Forces and potentials from energy bounds for ¹A₁g, ³Eu and ¹Eu in He₅⁸⁺ (centred square, R = 1.25 bohr)

Two electrons move in the continuum around fixed nuclei: He(2), He(3), He(4) and He(5) go round a square, at a distance R from He(1) at its centre, where R = 1.25. In atomic units Ĥ = h₁ + h₂ + 1/r₁₂, with h = −∇²/2 − 2/r_He(1) − 2/r_He(2) − 2/r_He(3) − 2/r_He(4) − 2/r_He(5). Energies omit the nuclear repulsion, 4·4/1.25 + 4·4/1.7678 + 2·4/2.5 ≈ 25.051. The point group is D4h, with He(1) at (0, 0, 0) and He(2) at (1.25, 0, 0) and the others placed by symmetry. In each of the sectors ¹A₁g (totally symmetric), ³Eu (transforming like x) and ¹Eu, the levels are E₀ ≤ E₁ ≤ …, with each multiplet counted once. What does an enclosure of E₀ prove about the exact state?

Bounds are rounded outwards (lower ones and ρ down, upper ones up), and the factor 2λ + 2c − s is rounded up. Relative widths come from the printed numbers.

Certified lower bounds on the levels of h include −8.461 (1a₁g), −6.728 (1eu), −5.948 (1b₁g) and −5.755 (2a₁g). Their sums bound the levels of Ĥ, as the repulsion is positive. Bazley's projection, 1/r₁₂ ≥ (Q r₁₂ Q)⁻¹ with Q spanned by the pairs of 32 orbitals, restores part of it:

sector | some low configurations without repulsion | Bazley's E₀ ≥ | Bazley's E₁ ≥
¹A₁g | (1a₁g)² −16.922, 1a₁g 2a₁g −14.216, (1eu)² −13.456 | −15.829 | −13.302
³Eu | 1a₁g 1eu −15.189, 1eu 1b₁g −12.676, 1eu 2a₁g −12.483 | −14.503 | −12.157
¹Eu | 1a₁g 1eu −15.189, 1eu 1b₁g −12.676, 1eu 2a₁g −12.483 | −14.286 | −11.982

A normalized ψ of K correlated Gaussians has λ = ⟨Ĥ⟩ and r = (Ĥ − λ)ψ. Even with half its kinetic energy, h is certified to stay above −11.3. So with T the electrons' kinetic energy and any s > 0, Ĥ + c ≥ (T + s)/2 for c = 22.6 + s/2. Given ρ ≤ E₁ and μ ≥ ⟨r|(Ĥ + c)⁻¹|r⟩, the weighted Temple inequality bounds λ − E₀ by ε = μ(ρ + c)/(ρ − λ). Where Bazley's bound on E₀ is closer, ε is the distance to that. The part χ of ψ orthogonal to the exact state lies above ρ and has ⟨χ|Ĥ − E₀|χ⟩ ≤ ε, so ‖χ‖² ≤ b = ε/(ρ − λ) and ⟨χ|T|χ⟩ ≤ τ = 2ε + (2λ + 2c − s)b. By hydrogen's inequality ⟨χ|1/r|χ⟩ ≤ ‖χ‖‖∇χ‖, its 1/r₁₂ is at most √(bτ), and its Σ1/r over both electrons twice that. For an operator A ≥ 0, √⟨A⟩ obeys the triangle inequality, so the exact mean lies between the two values (√⟨ψ|A|ψ⟩ ± √⟨χ|A|χ⟩)², once the larger is divided by 1 − b. Each step is rounded outwards, with μ covering the rounding of λ, and each ± has one more unit in its last digit for the rounding of the root before it. Each Σ1/r is averaged over equivalent centres.

¹A₁g has ρ = −13.302, s = 5 and c = 25.1. Some smaller bases give:

K | λ | μ | ε | b | τ | √(T in ψ) ± √τ | exact T
16 | −15.7569 | 0.00912 | 0.0439 | 0.0179 | 0.333 | 1.977 ± 0.579 | [1.9, 6.7]
32 | −15.76037 | 0.00145 | 0.00696 | 0.00284 | 0.0528 | 1.979 ± 0.231 | [3.0, 4.9]
64 | −15.760885 | 0.000153 | 0.000735 | 0.000299 | 0.00557 | 1.9795 ± 0.0748 | [3.62, 4.23]

At K = 128 (100 s), λ = −15.7609392 and μ = 1.23×10⁻⁵. Rounding up, ε = 0.0000591, b = 0.0000591/2.4589392 = 2.41×10⁻⁵, τ = 2·0.0000591 + 13.68·2.41×10⁻⁵ = 0.000448 and √(bτ) = 0.000104.

A | mean in ψ | its root ± √(bound in χ) | exact mean | relative width
T | 3.91849 | 1.9795 ± 0.0213 | [3.83, 4.01] | 4.6%
1/r₁₂ | 1.05275 | 1.0260 ± 0.0103 | [1.031, 1.074] | 4.1%
Σ1/r_He(1) | 3.56929 | 1.8893 ± 0.0146 | [3.51, 3.63] | 3.4%
Σ1/r_He(2) | 1.69920 | 1.3035 ± 0.0146 | [1.661, 1.738] | 4.5%

³Eu has ρ = −12.157, s = 5 and c = 25.1. Some smaller bases give:

K | λ | μ | ε | b | τ | √(T in ψ) ± √τ | exact T
16 | −14.474 | 0.0194 | 0.029 | 0.0126 | 0.263 | 2.168 ± 0.514 | [2.7, 7.3]
32 | −14.4820 | 0.00335 | 0.0187 | 0.00805 | 0.169 | 2.170 ± 0.413 | [3.0, 6.8]
64 | −14.48334 | 0.000546 | 0.00304 | 0.00131 | 0.0274 | 2.171 ± 0.167 | [4.0, 5.5]

At K = 128 (53 s), λ = −14.483528 and μ = 6.28×10⁻⁵. Rounding up, ε = 0.000350, b = 0.000350/2.326528 = 0.000151, τ = 2·0.000350 + 16.24·0.000151 = 0.00316 and √(bτ) = 0.000691.

A | mean in ψ | its root ± √(bound in χ) | exact mean | relative width
T | 4.71180 | 2.1707 ± 0.0564 | [4.47, 4.97] | 11%
1/r₁₂ | 0.68037 | 0.8248 ± 0.0264 | [0.637, 0.725] | 13%
Σ1/r_He(1) | 2.78878 | 1.6700 ± 0.0373 | [2.66, 2.92] | 9.3%
Σ1/r_He(2) | 1.78727 | 1.3369 ± 0.0373 | [1.68, 1.89] | 12%

¹Eu has ρ = −11.982, s = 5 and c = 25.1. Some smaller bases give:

K | λ | μ | ε | b | τ | √(T in ψ) ± √τ | exact T
16 | −14.217 | 0.0216 | 0.069 | 0.0309 | 0.657 | 2.195 ± 0.812 | [1.9, 9.4]
32 | −14.2263 | 0.00480 | 0.0281 | 0.0126 | 0.268 | 2.197 ± 0.519 | [2.8, 7.5]
64 | −14.22816 | 0.000710 | 0.00415 | 0.00185 | 0.0393 | 2.198 ± 0.200 | [3.9, 5.8]

At K = 128 (52 s), λ = −14.228415 and μ = 8.20×10⁻⁵. Rounding up, ε = 0.000479, b = 0.000479/2.246415 = 0.000214, τ = 2·0.000479 + 16.75·0.000214 = 0.00455 and √(bτ) = 0.000987.

A | mean in ψ | its root ± √(bound in χ) | exact mean | relative width
T | 4.83109 | 2.1980 ± 0.0676 | [4.53, 5.14] | 13%
1/r₁₂ | 0.89107 | 0.9440 ± 0.0316 | [0.83, 0.96] | 15%
Σ1/r_He(1) | 2.88203 | 1.6977 ± 0.0446 | [2.73, 3.04] | 11%
Σ1/r_He(2) | 1.77331 | 1.3317 ± 0.0446 | [1.65, 1.90] | 14%

The total energy E is E₀ ∈ [λ − ε, λ] plus the centres' own [25.0509, 25.0510]. The virial theorem gives the force on a uniform stretch, −R dE/dR = E + ⟨T⟩:

state | E | E + ⟨T⟩ | dE/dR | the frame tends to
¹A₁g | [9.2899, 9.2901] | [13.1199, 13.3001] | [−10.65, −10.49] | expand
³Eu | [10.5670, 10.5675] | [15.0370, 15.5375] | [−12.43, −12.02] | expand
¹Eu | [10.8220, 10.8226] | [15.3520, 15.9626] | [−12.78, −12.28] | expand

The exact means are ordered (with overlapping ones in braces) as follows.
T: ¹A₁g < {³Eu, ¹Eu}
1/r₁₂: ³Eu < ¹Eu < ¹A₁g
Σ1/r_He(1): {³Eu, ¹Eu} < ¹A₁g
Σ1/r_He(2): {¹Eu, ¹A₁g, ³Eu}